Choosing among the T1 and T2′ conditions

Example 1: the sulfonium ion, in 6-31G*

The sulfonium ion (H₃S⁺, SMILES [SH3+]). Its nuclei are fixed at these points, in Å:
S 0 0.115 0
H2 −0.571 −0.615 −0.989
H3 1.142 −0.615 0
H4 −0.571 −0.615 0.989
We keep 8 electrons in 19 localized RHF/6-31G* orbitals, and freeze 10 core electrons. Filled in Hartree–Fock: 1 = sp(S), 2 = σ(S–H2), 3 = σ(S–H3), 4 = σ(S–H4). Empty: 5 = σ*(S–H2), 6 = σ*(S–H3), 7 = σ*(S–H4). Outer (empty, and beyond the valence shells): 8–16 = s, px, py, pz, dxy, dyz, dz², dxz, dx²−y² on S; 17 = s on H2; 18 = s on H3; 19 = s on H4.

H is the Hamiltonian in these orbitals, defined by its integrals rounded to doubles, and E₀ is its lowest singlet energy, in this finite basis and not the continuum. Energies are in millihartree, measured from the Hartree–Fock energy, rounded to −398.93844 hartree. Hartree–Fock means the solution that our iterations reach, which need not be the lowest. Bounds are proved, rounding errors included, and other numbers are only computed. The bounds are rounded outwards, and the windows between them come from the printed numbers. A solve can stop short of its optimum, usually by under 0.1 millihartree, so two solves of the same program can differ slightly.

A lower bound L comes from a semidefinite program that writes H − L as a sum of squares, plus terms that vanish at this electron number and spin. The P, Q and G conditions supply the squares O†O in which O is a sum of terms a_p a_q (P), of terms a†_p a†_q (Q), or of terms a†_p a_q and a constant (G). The T2′ condition supplies (C + u)†(C + u) + (C + v)(C + v)†, whose three-body parts cancel. Here C is a sum of cubic terms a†_p a_q a_r, and u and v are sums of single annihilators. The T1 condition supplies C†C + CC† with C a sum of terms a_p a_q a_r. For a singlet, T1 and T2′ each split by the spin of C, into a doublet and a quartet part. The quartet part of T2′ has no u or v, so it is plain T2. The dual program minimizes the energy over one- and two-electron density matrices that give the vanishing terms a zero mean and no allowed square a negative one. No real state need have these relaxed density matrices. A square's mean is a quadratic form in its coefficients, so each condition says that this form's matrix has no negative eigenvalue. To write it, we normal-order the terms with respect to Hartree–Fock, and count distinct products of spin-orbital operators as orthonormal.

An upper bound comes from a trial state, for which we try two or more choices of orbitals and starting point, suggested by a rough solve with the whole T2′ doublet, and keep the most promising. Apart from the bound, we compute the state's second-order perturbation correction, from a random sample of its terms if there are too many to sum.

A selected-CI trial state of about 1 million determinants in natural orbitals gives E₀ ≤ −150.3, and second-order perturbation theory would lower its energy by 0.03. P and G alone give E₀ ≥ −192.0, so the window between the bounds is 41.7 wide.

P, Q, G and the whole T2′ doublet give E₀ ≥ −151.3, a window of 1.0. All of T1 and the T2 quartet add less than 0.1 to that.

In full, the cubic conditions have 2280 rows (T1 doublet), 969 rows (T1 quartet), 6859 rows (T2′ doublet) and 3249 rows (T2 quartet), one for each independent cubic term. We now start again without them, and add only some at a time, chosen by where their three orbital indices lie. Each round tries several additions, and keeps the one that gains most per new row. We stop after nine rounds, or sooner if we have fewer than four additions to try, or if what is left to gain is under 3% of the rise from our first bound to the whole T2′ doublet's. The sets of orbitals are these.
set | what it holds | orbitals
occupied | the filled orbitals | 1–4
empty | the empty orbitals | 5–19
valence | the valence orbitals | 1–7

Before trying a change, we find the lowest and the fifth-lowest eigenvalue of the enlarged matrix at the present relaxed density matrices, in thousandths. A negative eigenvalue is a violation, and any above −0.05 is shown as 0.

For each cubic condition we consider all its rows, those with a repeated index, and those with at least one, two or three indices in each set. A round's candidates are the ones that would add at least 20 rows and at least 25% to our cubic rows, with only one of each size for each condition. If there are more than nine, we make a quick estimate of the lowest eigenvalue with each, and try the six with the lowest ratio of that to √(new rows), and three others at random. We also try Q in every round until we add it.

Round 1. We try Q and 9 of the 42 candidates.
addition | new rows | lowest eigenvalue | fifth
(a) Q, in full | 361 | −32.4 | 0
(b) T1 doublet, all three indices in the valence set | 112 | −17.0 | 0
(c) T1 doublet, at least two indices in the valence set | 700 | −23.2 | −22.1
(d) T1 doublet, a repeated index | 342 | −26.0 | −25.3
(e) T1 quartet, at least two indices in the valence set | 287 | −4.0 | −0.1
(f) T2′ doublet, all three indices in the occupied set | 64 | −8.3 | 0
(g) T2′ doublet, at least two indices in the empty set | 6075 | −17.9 | −7.4
(h) T2′ doublet, all three indices in the valence set | 343 | −27.3 | −7.7
(i) T2′ doublet, a repeated index | 1045 | −31.7 | −6.9
(j) T2 quartet, at least one index in the empty set | 3225 | −14.4 | −7.1
Gains (here and below, from the unrounded bounds), largest first: (g) 26.5, (j) 17.5, (i) 6.9, (c) 3.6, (a) 3.4, (h) 2.7, (d) 2.3, (e) 0.53, (b) 0.49, (f) 0.12.
We add (a), which gives E₀ ≥ −188.6, a window of 38.3.

Round 2, with 361 rows of Q. We try 9 of the 42 candidates.
addition | new rows | lowest eigenvalue | fifth
(a) T1 doublet, all three indices in the empty set | 1120 | 0 | 0
(b) T1 quartet, at least two indices in the occupied set | 94 | −3.8 | −0.3
(c) T1 quartet, all three indices in the empty set | 455 | 0 | 0
(d) T2′ doublet, at least two indices in the occupied set | 784 | −9.6 | −6.7
(e) T2′ doublet, at least one index in the occupied set | 3484 | −23.3 | −11.7
(f) T2′ doublet, all three indices in the valence set | 343 | −7.6 | −4.9
(g) T2′ doublet, at least two indices in the valence set | 2107 | −15.3 | −12.8
(h) T2 quartet, all three indices in the occupied set | 24 | −2.2 | 0
(i) T2 quartet, in full | 3249 | −7.2 | −5.7
Gains, largest first: (e) 35.9, (g) 30.6, (d) 20.4, (i) 16.4, (f) 2.2, (b) 0.62, (h) 0.09, (a) 0.00, (c) 0.00.
We add (d), which gives E₀ ≥ −168.2, a window of 17.9.

Round 3, with 361 rows of Q and 784 rows of T2′ doublet. We try 9 of the 31 candidates.
addition | new rows | lowest eigenvalue | fifth
(a) T1 doublet, at least one index in the empty set | 2260 | −2.0 | −1.5
(b) T1 quartet, at least one index in the occupied set | 514 | −1.1 | −0.1
(c) T1 quartet, all three indices in the empty set | 455 | 0 | 0
(d) T2′ doublet, at least one index in the occupied set | 2700 | −8.5 | −4.4
(e) T2′ doublet, in full | 6075 | −10.0 | −4.8
(f) T2′ doublet, at least two indices in the valence set | 1323 | −6.5 | −3.4
(g) T2′ doublet, at least one index in the valence set | 4347 | −9.6 | −4.7
(h) T2 quartet, at least one index in the occupied set | 1674 | −3.8 | −1.2
(i) T2 quartet, at least two indices in the valence set | 987 | −3.1 | −1.3
Gains, largest first: (e) 16.9, (g) 16.6, (d) 15.6, (f) 10.2, (h) 1.4, (a) 1.3, (i) 0.65, (b) 0.09, (c) 0.00.
We add (f), which gives E₀ ≥ −158.0, a window of 7.7.

Round 4, with 361 rows of Q and 2107 rows of T2′ doublet. We try 9 of the 22 candidates.
addition | new rows | lowest eigenvalue | fifth
(a) T1 doublet, at least one index in the empty set | 2260 | −0.8 | −0.5
(b) T1 doublet, at least two indices in the valence set | 700 | 0 | 0
(c) T1 doublet, at least one index in the valence set | 1708 | −0.3 | 0
(d) T1 doublet, in full | 2280 | −0.8 | −0.5
(e) T2′ doublet, at least one index in the occupied set | 1728 | −2.8 | −1.1
(f) T2′ doublet, at least one index in the valence set | 3024 | −2.9 | −1.2
(g) T2′ doublet, in full | 4752 | −3.7 | −1.4
(h) T2′ doublet, a repeated index | 660 | −1.9 | −0.5
(i) T2 quartet, at least two indices in the empty set | 2895 | −0.2 | −0.1
Gains, largest first: (g) 6.7, (f) 6.4, (e) 5.9, (h) 2.8, (d) 0.46, (a) 0.43, (c) 0.02, (i) 0.01, (b) 0.00.
We add (h), which gives E₀ ≥ −155.2, a window of 4.9.

Round 5, with 361 rows of Q and 2767 rows of T2′ doublet. We try 9 of the 22 candidates.
addition | new rows | lowest eigenvalue | fifth
(a) T1 doublet, all three indices in the empty set | 1120 | 0 | 0
(b) T1 doublet, at least one index in the empty set | 2260 | −0.6 | −0.3
(c) T1 doublet, at least one index in the valence set | 1708 | −0.1 | 0
(d) T1 doublet, in full | 2280 | −0.6 | −0.3
(e) T2′ doublet, at least one index in the occupied set | 1584 | −1.6 | −0.8
(f) T2′ doublet, all three indices in the empty set | 2508 | −0.7 | −0.3
(g) T2′ doublet, in full | 4092 | −1.9 | −0.9
(h) T2′ doublet, at least one index in the valence set | 2772 | −1.6 | −0.8
(i) T2 quartet, at least one index in the valence set | 2457 | 0 | 0
Gains, largest first: (g) 3.9, (h) 3.7, (e) 3.3, (f) 1.2, (d) 0.23, (b) 0.21, (a) 0.00, (c) 0.00, (i) 0.00.
We add (e), which gives E₀ ≥ −151.8, a window of 1.5.

Example 2: the sulfonium ion with its S–H2, S–H3 and S–H4 bonds stretched to 2.50 Å, in 6-31+G

The definitions and methods carry over from above, with every symbol now referring to this example.

The sulfonium ion (H₃S⁺, SMILES [SH3+]), with its S–H2, S–H3 and S–H4 bonds stretched from 1.36 to 2.50 Å. Its nuclei are fixed at these points, in Å:
S 0 0.213 0
H2 −1.053 −1.134 −1.824
H3 2.106 −1.134 0
H4 −1.053 −1.134 1.824
We keep 8 electrons in 18 localized RHF/6-31+G orbitals, and freeze 10 core electrons. Filled in Hartree–Fock: 1 = s(S), 2 = σ(S–H2), 3 = σ(S–H3), 4 = σ(S–H4). Empty: 5 = σ*(S–H2), 6 = σ*(S–H3), 7 = σ*(S–H4). Outer (empty, and beyond the valence shells): 8–15 = s, s′, px, py, pz, px′, py′, pz′ on S; 16 = s on H2; 17 = s on H3; 18 = s on H4.

Energies are in millihartree, measured from the Hartree–Fock energy, rounded to −398.46270 hartree.

A selected-CI trial state of about 400,000 determinants in natural orbitals gives E₀ ≤ −239.1, and second-order perturbation theory would lower its energy by less than 0.01. P, Q and G give E₀ ≥ −258.7, so the window between the bounds is 19.6 wide.

P, Q, G and the whole T2′ doublet give E₀ ≥ −240.5, a window of 1.4. All of T1 and the T2 quartet add less than 0.1 to that.

In full, the cubic conditions have 1938 rows (T1 doublet), 816 rows (T1 quartet), 5832 rows (T2′ doublet) and 2754 rows (T2 quartet), one for each independent cubic term. The sets of orbitals are these.
set | what it holds | orbitals
occupied | the filled orbitals | 1–4
empty | the empty orbitals | 5–18
valence | the valence orbitals | 1–7
correlated | the orbitals whose occupation changes most in the trial state | 2–7

Round 1. We try 9 of the 54 candidates.
addition | new rows | lowest eigenvalue | fifth
(a) T1 doublet, all three indices in the valence set | 112 | −26.0 | −21.7
(b) T1 doublet, all three indices in the correlated set | 70 | −24.3 | −19.9
(c) T1 quartet, at least one index in the occupied set | 452 | −0.6 | 0
(d) T1 quartet, in full | 816 | −0.9 | −0.2
(e) T2′ doublet, all three indices in the empty set | 2744 | −0.1 | 0
(f) T2′ doublet, all three indices in the valence set | 343 | −54.9 | −53.7
(g) T2′ doublet, all three indices in the correlated set | 216 | −52.8 | −50.0
(h) T2 quartet, all three indices in the valence set | 147 | −28.5 | −24.6
(i) T2 quartet, all three indices in the correlated set | 90 | −27.2 | −20.6
Gains (here and below, from the unrounded bounds), largest first: (f) 6.6, (g) 4.9, (a) 3.1, (h) 3.0, (b) 2.7, (i) 2.7, (c) 0.00, (d) 0.00, (e) 0.00.
We add (b), which gives E₀ ≥ −255.9, a window of 16.8.

Round 2, with 70 rows of T1 doublet. We try 9 of the 52 candidates.
addition | new rows | lowest eigenvalue | fifth
(a) T1 doublet, at least one index in the occupied set | 966 | −10.1 | −8.5
(b) T1 doublet, all three indices in the valence set | 42 | −5.3 | −3.5
(c) T1 quartet, all three indices in the valence set | 35 | 0 | 0
(d) T2′ doublet, all three indices in the valence set | 343 | −28.0 | −18.8
(e) T2′ doublet, all three indices in the correlated set | 216 | −24.5 | −13.5
(f) T2′ doublet, at least two indices in the correlated set | 1512 | −33.1 | −24.5
(g) T2 quartet, all three indices in the valence set | 147 | −11.1 | −3.6
(h) T2 quartet, all three indices in the correlated set | 90 | −9.6 | 0
(i) T2 quartet, at least two indices in the correlated set | 702 | −13.4 | −4.9
Gains, largest first: (f) 7.1, (d) 3.9, (e) 2.1, (a) 1.9, (i) 0.73, (g) 0.62, (b) 0.33, (h) 0.32, (c) 0.00.
We add (d), which gives E₀ ≥ −252.1, a window of 13.0.

Round 3, with 70 rows of T1 doublet and 343 rows of T2′ doublet. We try 9 of the 42 candidates.
addition | new rows | lowest eigenvalue | fifth
(a) T2′ doublet, at least two indices in the occupied set | 528 | −4.1 | −1.3
(b) T2′ doublet, at least one index in the occupied set | 2772 | −8.7 | −6.4
(c) T2′ doublet, at least two indices in the valence set | 1617 | −8.0 | −6.2
(d) T2′ doublet, at least one index in the valence set | 4158 | −10.1 | −8.1
(e) T2′ doublet, at least two indices in the correlated set | 1188 | −6.2 | −5.0
(f) T2′ doublet, at least one index in the correlated set | 3762 | −9.1 | −7.3
(g) T2′ doublet, a repeated index | 803 | −2.8 | −2.0
(h) T2 quartet, at least one index in the occupied set | 1480 | −2.8 | −1.0
(i) T2 quartet, at least two indices in the valence set | 917 | −2.7 | −0.5
Gains, largest first: (d) 11.5, (b) 10.0, (f) 9.9, (c) 9.7, (e) 5.1, (a) 3.6, (g) 3.1, (h) 1.5, (i) 0.93.
We add (a), which gives E₀ ≥ −248.5, a window of 9.4.

Round 4, with 70 rows of T1 doublet and 871 rows of T2′ doublet. We try 9 of the 37 candidates.
addition | new rows | lowest eigenvalue | fifth
(a) T1 doublet, in full | 1868 | −1.2 | −0.8
(b) T1 quartet, at least two indices in the valence set | 266 | 0 | 0
(c) T2′ doublet, at least one index in the occupied set | 2244 | −5.7 | −3.9
(d) T2′ doublet, in full | 4961 | −7.5 | −5.1
(e) T2′ doublet, at least two indices in the valence set | 1089 | −4.9 | −3.3
(f) T2′ doublet, at least one index in the valence set | 3630 | −7.5 | −5.1
(g) T2′ doublet, at least two indices in the correlated set | 891 | −4.1 | −2.7
(h) T2′ doublet, at least one index in the correlated set | 3267 | −6.6 | −4.5
(i) T2 quartet, at least one index in the valence set | 2149 | −2.3 | −0.8
Gains, largest first: (d) 8.0, (f) 7.9, (h) 7.4, (c) 6.5, (e) 6.1, (g) 4.3, (i) 1.2, (a) 0.72, (b) 0.00.
We add (e), which gives E₀ ≥ −242.4, a window of 3.3.

Round 5, with 70 rows of T1 doublet and 1960 rows of T2′ doublet. We try 9 of the 28 candidates.
addition | new rows | lowest eigenvalue | fifth
(a) T1 doublet, in full | 1868 | −0.7 | −0.2
(b) T2′ doublet, at least one index in the occupied set | 1452 | −1.8 | −0.5
(c) T2′ doublet, in full | 3872 | −2.1 | −0.8
(d) T2′ doublet, at least one index in the valence set | 2541 | −2.0 | −0.7
(e) T2′ doublet, at least one index in the correlated set | 2178 | −1.5 | −0.5
(f) T2′ doublet, a repeated index | 572 | −1.0 | −0.3
(g) T2 quartet, at least two indices in the empty set | 2422 | −0.1 | 0
(h) T2 quartet, at least one index in the valence set | 2149 | −0.5 | −0.1
(i) T2 quartet, at least one index in the correlated set | 1962 | −0.3 | −0.1
Gains, largest first: (c) 1.9, (d) 1.8, (b) 1.5, (e) 1.3, (f) 0.70, (a) 0.00, (g) 0.00, (h) 0.00, (i) 0.00.
We add (f), which gives E₀ ≥ −241.7, a window of 2.6.

Round 6, with 70 rows of T1 doublet and 2532 rows of T2′ doublet. We try 9 of the 24 candidates.
addition | new rows | lowest eigenvalue | fifth
(a) T1 doublet, at least one index in the empty set | 1856 | −0.4 | −0.1
(b) T1 doublet, at least one index in the valence set | 1428 | −0.4 | −0.1
(c) T1 doublet, at least one index in the correlated set | 1296 | −0.1 | 0
(d) T1 doublet, in full | 1868 | −0.5 | −0.1
(e) T2′ doublet, at least one index in the occupied set | 1320 | −0.9 | −0.3
(f) T2′ doublet, in full | 3300 | −1.1 | −0.4
(g) T2′ doublet, at least one index in the valence set | 2310 | −1.1 | −0.4
(h) T2 quartet, all three indices in the empty set | 1274 | 0 | 0
(i) T2 quartet, in full | 2754 | 0 | 0
Gains, largest first: (f) 1.2, (g) 1.2, (e) 0.94, (a) 0.00, (b) 0.00, (c) 0.00, (d) 0.00, (h) 0.00, (i) 0.00.
We add (e), which gives E₀ ≥ −240.8, a window of 1.7.

Example 3: [Cl···H···SH]⁻ with H1 1.67 Å from Cl and 1.44 Å from S (singlet), in 6-31G

The definitions and methods carry over from above, with every symbol now referring to this example.

The reacting complex [Cl···H···SH]⁻, with H1 1.67 Å from Cl and 1.44 Å from S, in a straight line. Its nuclei are fixed at these points, in Å:
H1 0.04 0.109 0
Cl 0.005 −1.56 0
S 0.07 1.549 0
H4 −1.254 1.632 0
We keep 16 electrons in 20 localized RHF/6-31G orbitals, and freeze 20 core electrons. Filled in Hartree–Fock: 1 = σ(H1–S), 2 = s(Cl), 3 = p(Cl), 4 = p′(Cl), 5 = pz(Cl), 6 = sp(S), 7 = pz(S), 8 = σ(S–H4). Empty: 9 = σ*(H1–S), 10 = σ*(S–H4). Outer (empty, and beyond the valence shells): 11 = s on H1; 12–15 = s, px, py, pz on Cl; 16–19 = s, px, py, pz on S; 20 = s on H4.

Energies are in millihartree, measured from the Hartree–Fock energy, rounded to −858.16142 hartree.

A selected-CI trial state of about 2 million determinants in localized orbitals gives E₀ ≤ −123.4, and second-order perturbation theory would lower its energy by 0.04. P and G alone give E₀ ≥ −166.5, so the window between the bounds is 43.1 wide.

P, Q, G and the whole T2′ doublet give E₀ ≥ −124.1, a window of 0.7. All of T1 and the T2 quartet add less than 0.1 to that.

In full, the cubic conditions have 2660 rows (T1 doublet), 1140 rows (T1 quartet), 8000 rows (T2′ doublet) and 3800 rows (T2 quartet), one for each independent cubic term. The sets of orbitals are these.
set | what it holds | orbitals
occupied | the filled orbitals | 1–8
valence | the valence orbitals | 1–10
empty | the empty orbitals | 9–20
correlated | the orbitals whose occupation changes most in the trial state | 1, 3, 8–10

We also try Q in every round until we add it.

Round 1. We try Q and 9 of the 54 candidates.
addition | new rows | lowest eigenvalue | fifth
(a) Q, in full | 400 | −40.6 | −4.4
(b) T1 doublet, at least two indices in the occupied set | 936 | −21.4 | −20.8
(c) T1 doublet, all three indices in the valence set | 330 | −19.6 | −6.5
(d) T1 doublet, all three indices in the correlated set | 40 | −5.3 | −1.1
(e) T1 doublet, a repeated index | 380 | −36.2 | −34.3
(f) T1 quartet, at least one index in the correlated set | 685 | −6.8 | −5.4
(g) T2′ doublet, all three indices in the valence set | 1000 | −43.4 | −31.3
(h) T2′ doublet, all three indices in the correlated set | 125 | −25.0 | −11.2
(i) T2′ doublet, a repeated index | 1160 | −46.5 | −38.3
(j) T2 quartet, all three indices in the correlated set | 50 | −11.1 | −2.7
Gains (here and below, from the unrounded bounds), largest first: (i) 16.9, (a) 11.9, (e) 8.9, (g) 8.3, (b) 5.1, (f) 4.2, (c) 2.6, (h) 2.0, (j) 1.1, (d) 0.45.
We add (a), which gives E₀ ≥ −154.6, a window of 31.2.

Round 2, with 400 rows of Q. We try 9 of the 54 candidates.
addition | new rows | lowest eigenvalue | fifth
(a) T1 doublet, at least two indices in the empty set | 1724 | −4.0 | −2.9
(b) T1 doublet, in full | 2660 | −7.8 | −6.1
(c) T2′ doublet, at least two indices in the occupied set | 2816 | −17.7 | −8.2
(d) T2′ doublet, all three indices in the valence set | 1000 | −11.1 | −5.9
(e) T2′ doublet, at least two indices in the valence set | 4000 | −19.4 | −12.4
(f) T2′ doublet, all three indices in the correlated set | 125 | −5.5 | −2.1
(g) T2′ doublet, at least two indices in the correlated set | 1250 | −10.9 | −7.1
(h) T2′ doublet, a repeated index | 1160 | −11.8 | −6.1
(i) T2 quartet, in full | 3800 | −7.1 | −5.3
Gains, largest first: (e) 24.8, (c) 20.1, (i) 14.5, (b) 14.2, (h) 7.2, (g) 5.0, (a) 3.2, (d) 2.9, (f) 0.30.
We add (c), which gives E₀ ≥ −134.5, a window of 11.1.

Round 3, with 400 rows of Q and 2816 rows of T2′ doublet. We try 9 of the 28 candidates.
addition | new rows | lowest eigenvalue | fifth
(a) T1 doublet, at least one index in the empty set | 2492 | −2.1 | −1.6
(b) T1 doublet, at least one index in the correlated set | 1540 | −2.2 | −1.2
(c) T1 quartet, at least two indices in the empty set | 748 | −1.3 | −0.6
(d) T2′ doublet, at least one index in the occupied set | 3456 | −4.2 | −2.9
(e) T2′ doublet, at least two indices in the valence set | 1184 | −2.9 | −2.1
(f) T2′ doublet, at least one index in the valence set | 4184 | −5.0 | −3.6
(g) T2′ doublet, all three indices in the empty set | 1728 | −2.4 | −2.0
(h) T2′ doublet, in full | 5184 | −5.1 | −3.7
(i) T2′ doublet, at least one index in the correlated set | 2684 | −4.4 | −3.2
Gains, largest first: (h) 10.4, (f) 10.3, (d) 9.9, (i) 8.1, (e) 4.7, (g) 4.3, (a) 2.0, (b) 1.4, (c) 0.39.
We add (e), which gives E₀ ≥ −129.8, a window of 6.4.

Round 4, with 400 rows of Q and 4000 rows of T2′ doublet. We try 9 of the 23 candidates.
addition | new rows | lowest eigenvalue | fifth
(a) T1 doublet, at least one index in the empty set | 2492 | −1.2 | −0.7
(b) T2′ doublet, at least one index in the occupied set | 2400 | −2.7 | −1.5
(c) T2′ doublet, at least one index in the valence set | 3000 | −2.8 | −1.6
(d) T2′ doublet, all three indices in the empty set | 1600 | −1.8 | −0.9
(e) T2′ doublet, in full | 4000 | −3.1 | −1.8
(f) T2′ doublet, at least one index in the correlated set | 1500 | −1.9 | −1.3
(g) T2 quartet, at least two indices in the valence set | 1900 | −0.7 | −0.1
(h) T2 quartet, at least one index in the valence set | 3350 | −0.8 | −0.4
(i) T2 quartet, at least two indices in the empty set | 2472 | −0.3 | −0.2
Gains, largest first: (e) 5.7, (c) 5.6, (b) 5.4, (f) 3.4, (d) 2.7, (a) 0.73, (h) 0.51, (g) 0.27, (i) 0.03.
We add (f), which gives E₀ ≥ −126.4, a window of 3.0.

Round 5, with 400 rows of Q and 5500 rows of T2′ doublet. We try 9 of the 15 candidates.
addition | new rows | lowest eigenvalue | fifth
(a) T1 doublet, at least one index in the valence set | 2330 | −0.4 | −0.2
(b) T1 doublet, at least two indices in the empty set | 1724 | 0 | 0
(c) T1 doublet, at least one index in the empty set | 2492 | −0.7 | −0.3
(d) T1 doublet, in full | 2660 | −0.7 | −0.3
(e) T2′ doublet, at least one index in the valence set | 1500 | −1.1 | −0.7
(f) T2′ doublet, in full | 2500 | −1.4 | −1.0
(g) T2 quartet, at least one index in the empty set | 3576 | −0.5 | −0.2
(h) T2 quartet, at least one index in the correlated set | 2225 | 0 | 0
(i) T2 quartet, in full | 3800 | −0.5 | −0.2
Gains, largest first: (f) 2.3, (e) 2.2, (d) 0.17, (c) 0.16, (g) 0.14, (i) 0.14, (a) 0.10, (b) 0.00, (h) 0.00.
We add (e), which gives E₀ ≥ −124.2, a window of 0.8.

Example 4: chloramine with its N–H4 bond stretched to 1.15 Å, in 6-31G*

The definitions and methods carry over from above, with every symbol now referring to this example.

Chloramine (ClH₂N, SMILES NCl), with its N–H4 bond stretched from 1.02 to 1.15 Å. Its nuclei are fixed at these points, in Å:
N 0.134 −0.028 −1.112
Cl −0.009 0.003 0.63
H3 −0.435 −0.807 −1.435
H4 −0.343 0.945 −1.498
We keep 14 electrons in 30 localized RHF/6-31G* orbitals, and freeze 12 core electrons. Filled in Hartree–Fock: 1 = sp(N), 2 = σ(N–Cl), 3 = σ(N–H3), 4 = σ(N–H4), 5 = s(Cl), 6 = p(Cl), 7 = p′(Cl). Empty: 8 = σ*(N–Cl), 9 = σ*(N–H3), 10 = σ*(N–H4). Outer (empty, and beyond the valence shells): 11–19 = s, px, py, pz, dxy, dyz, dz², dxz, dx²−y² on N; 20–28 = s, px, py, pz, dxy, dyz, dz², dxz, dx²−y² on Cl; 29 = s on H3; 30 = s on H4.

Energies are in millihartree, measured from the Hartree–Fock energy, rounded to −515.02400 hartree.

A selected-CI trial state of about 500,000 determinants in localized orbitals gives E₀ ≤ −324.8, and second-order perturbation theory would lower its energy by 6.3. P, Q and G give E₀ ≥ −432.3, so the window between the bounds is 107.5 wide.

P, Q, G and the whole T2′ doublet give E₀ ≥ −333.9, a window of 9.1. All of T1 and the T2 quartet add less than 0.1 to that.

In full, the cubic conditions have 8990 rows (T1 doublet), 4060 rows (T1 quartet), 27000 rows (T2′ doublet) and 13050 rows (T2 quartet), one for each independent cubic term. The sets of orbitals are these.
set | what it holds | orbitals
occupied | the filled orbitals | 1–7
N | the orbitals that involve N | 1–4, 8–19
empty | the empty orbitals | 8–30
correlated | the orbitals whose occupation changes most in the trial state | 1–10

Round 1. We try 9 of the 55 candidates.
addition | new rows | lowest eigenvalue | fifth
(a) T1 quartet, at least two indices in the N set | 2240 | −3.2 | −2.0
(b) T2′ doublet, all three indices in the occupied set | 343 | −5.7 | −2.8
(c) T2′ doublet, at least two indices in the occupied set | 3724 | −16.7 | −10.6
(d) T2′ doublet, at least one index in the occupied set | 14833 | −35.1 | −25.3
(e) T2′ doublet, all three indices in the N set | 4096 | −17.8 | −9.0
(f) T2′ doublet, all three indices in the correlated set | 1000 | −10.7 | −8.2
(g) T2′ doublet, at least one index in the correlated set | 19000 | −35.8 | −25.9
(h) T2 quartet, all three indices in the occupied set | 147 | −6.3 | −2.0
(i) T2 quartet, all three indices in the correlated set | 450 | −6.4 | −4.0
Gains (here and below, from the unrounded bounds), largest first: (g) 97.2, (d) 94.5, (c) 50.6, (e) 23.9, (f) 4.2, (i) 2.1, (a) 0.71, (h) 0.61, (b) 0.36.
We add (c), which gives E₀ ≥ −381.7, a window of 56.9.

Round 2, with 3724 rows of T2′ doublet. We try 9 of the 40 candidates.
addition | new rows | lowest eigenvalue | fifth
(a) T1 doublet, at least one index in the N set | 8080 | −3.3 | −1.9
(b) T1 quartet, at least one index in the N set | 3696 | −1.5 | −1.1
(c) T2′ doublet, at least one index in the occupied set | 11109 | −13.2 | −8.8
(d) T2′ doublet, all three indices in the N set | 3456 | −9.5 | −4.4
(e) T2′ doublet, at least two indices in the N set | 12672 | −11.0 | −5.7
(f) T2′ doublet, in full | 23276 | −15.9 | −10.6
(g) T2′ doublet, at least two indices in the correlated set | 3276 | −8.5 | −4.5
(h) T2′ doublet, at least one index in the correlated set | 15276 | −15.4 | −10.2
(i) T2 quartet, at least one index in the empty set | 12903 | −3.2 | −2.6
Gains, largest first: (f) 47.7, (h) 46.6, (c) 43.9, (e) 27.4, (g) 23.2, (d) 19.6, (i) 6.3, (a) 1.7, (b) 0.23.
We add (g), which gives E₀ ≥ −358.4, a window of 33.6.

Round 3, with 7000 rows of T2′ doublet. We try 9 of the 36 candidates.
addition | new rows | lowest eigenvalue | fifth
(a) T1 doublet, at least two indices in the empty set | 7751 | 0 | 0
(b) T1 quartet, at least two indices in the N set | 2240 | −0.7 | −0.1
(c) T1 quartet, in full | 4060 | −1.1 | −0.9
(d) T2′ doublet, at least one index in the occupied set | 8400 | −7.3 | −2.8
(e) T2′ doublet, all three indices in the N set | 2430 | −2.5 | −1.1
(f) T2′ doublet, at least one index in the N set | 17580 | −4.3 | −2.5
(g) T2′ doublet, in full | 20000 | −8.6 | −3.5
(h) T2′ doublet, at least one index in the correlated set | 12000 | −7.5 | −2.9
(i) T2′ doublet, a repeated index | 1760 | −3.4 | −1.6
Gains, largest first: (g) 24.5, (h) 23.3, (d) 21.9, (f) 14.9, (i) 9.5, (e) 6.1, (c) 0.08, (b) 0.02, (a) 0.00.
We add (i), which gives E₀ ≥ −348.9, a window of 24.1.

Round 4, with 8760 rows of T2′ doublet. We try 9 of the 31 candidates.
addition | new rows | lowest eigenvalue | fifth
(a) T1 quartet, at least two indices in the empty set | 3542 | 0 | 0
(b) T1 quartet, at least one index in the empty set | 4025 | −0.6 | −0.4
(c) T2′ doublet, at least one index in the occupied set | 7980 | −4.7 | −2.3
(d) T2′ doublet, at least two indices in the N set | 9198 | −1.6 | −0.8
(e) T2′ doublet, at least one index in the N set | 16260 | −2.5 | −1.7
(f) T2′ doublet, all three indices in the empty set | 10260 | −1.8 | −1.0
(g) T2′ doublet, in full | 18240 | −5.6 | −2.6
(h) T2′ doublet, at least one index in the correlated set | 11400 | −4.7 | −2.4
(i) T2 quartet, at least two indices in the correlated set | 3350 | 0 | 0
Gains, largest first: (g) 15.0, (h) 14.4, (c) 13.5, (e) 8.6, (d) 5.2, (f) 4.0, (b) 0.01, (a) 0.00, (i) 0.00.
We add (c), which gives E₀ ≥ −335.4, a window of 10.6.